Lower bounds from spin-reflection positivity for a complete bipartite graph of 4 and 4 sites in the attractive Hubbard model

The eight sites have one orbital each, and the 16 bonds are 4–5, 1–5, 1–6, 1–7, 1–8, 2–5, 2–6, 2–7, 2–8, 3–5, 3–6, 3–7, 3–8, 4–6, 4–7 and 4–8. The Hamiltonian is H = −t Σ hᵢⱼ + U Σ nᵢ↑nᵢ↓, where hᵢⱼ = Σσ (c†ᵢσ cⱼσ + h.c.) hops along a bond. Here t = 1 and U = −4, so energies are in units of t.

E(N) is the lowest energy of this finite lattice model with N electrons. We certify E(8) and its even neighbours.

Bounds are rounded outwards (lower ones down, upper ones up), unless marked ≈. Differences and percentages come from the printed numbers.

Every multiplet of 8 electrons has a state with four of each spin. Its amplitudes form a 70×70 matrix W, indexed by the up and down occupations a and b. H acts as L(W) = TW + WT + D∘W, where T is the one-body operator for four spinless fermions, ∘ multiplies entries and D(a, b) = −4a·b. So D is minus a Gram matrix.

Replacing a Hermitian W by |W| can't raise that term and changes no other, so some lowest state has W₀ ⪰ 0 (Lieb). If W ≻ 0 and L(W) ⪰ eW, then E(8) tr(W₀W) = tr(W₀L(W)) ≥ e tr(W₀W). This matrix form of Barta's bound needs only 70×70 factorizations for 4,900 amplitudes. The one-electron levels are ±4 and 0 (six times). W = 1 has L(W) = 2T − 16, so the lowest four give e ≈ 2×(−4.000) − 16 = −24.000. The best determinant found gives −21.11256 and a converged Lanczos vector −21.32023. Errors below are measured from the latter, as shares of the correlation energy between the two, 0.20767.

The matrix exp(−βT) is a number-projected BCS state, and multiplying its entries by exp(−gD), a Gutzwiller factor, keeps it positive. With tr W² = 1 and δ = 10⁻⁷ added to the diagonal, the largest e and the Rayleigh quotient bracket E(8) (a dash is below −100):

β | g = 0 | g = 0.05 | g = 0.1 | g = 0.2 | g = 0.3
0.3 | [−23.3, −21.17] | [−21.92, −20.94] | [−22.18, −20.53] | [−22.8, −19.5] | [−23.3, −18.5]
0.5 | [−56, −21.08] | [−23.7, −21.258] | [−21.80, −21.14] | [−22.7, −20.35] | [−23.3, −19.3]
0.7 | [–, −20.82] | [−28.1, −21.19] | [−21.64, −21.256] | [−22.8, −20.66] | [−23.4, −19.6]
1.5 | [–, −20.51] | [−33, −21.05] | [−22.9, −21.261] | [−22.9, −20.85] | [−23.5, −19.8]
3 | [–, −20.50] | [−33, −21.04] | [−23.0, −21.260] | [−22.9, −20.86] | [−23.6, −19.8]
10 | [–, −20.50] | [−33, −21.04] | [−23.0, −21.260] | [−22.9, −20.86] | [−23.6, −19.8]

The best lower bound here, at β = 0.7 and g = 0.1, errs by 154%, and the best upper bound, at β = 1.5 and g = 0.1, by 29%. Lanczos vectors grown from W = 1 needn't be positive, so δ is tuned for their lower bounds.

steps | least eigenvalue of W | δ | E(8) ≥ | error | E(8) ≤ | error
4 | 0.01 | 0.01 | −21.66 | 164% | −21.270 | 24%

After 8 Lanczos steps, W's eigenvalues begin 0.492, 0.492, 0.160, 0.160 and 0.160. With δ = 10⁻⁷ it proves −21.32024 ≤ E(8) ≤ −21.32023, in <0.01 s. Other sectors go the same way.

N | size of W | free electrons | E(N) ≥ | E(N) ≤ | E(N) − E(N − 2)
2 | 8 | −8.000 | −8.7948 | −8.7947 | –
4 | 28 | −8.000 | −13.0770 | −13.0768 | [−4.2823, −4.2820]
6 | 56 | −8.000 | −17.2427 | −17.2426 | [−4.1659, −4.1656]
8 | 70 | −8.000 | −21.3203 | −21.3202 | [−4.0777, −4.0775]
10 | 56 | −8.000 | −25.2427 | −25.2426 | [−3.9225, −3.9223]
12 | 28 | −8.000 | −29.0770 | −29.0768 | [−3.8344, −3.8341]

So at N = 8 the next pair costs 0.1550 to 0.1554 more than the last, against 0.000 for free electrons.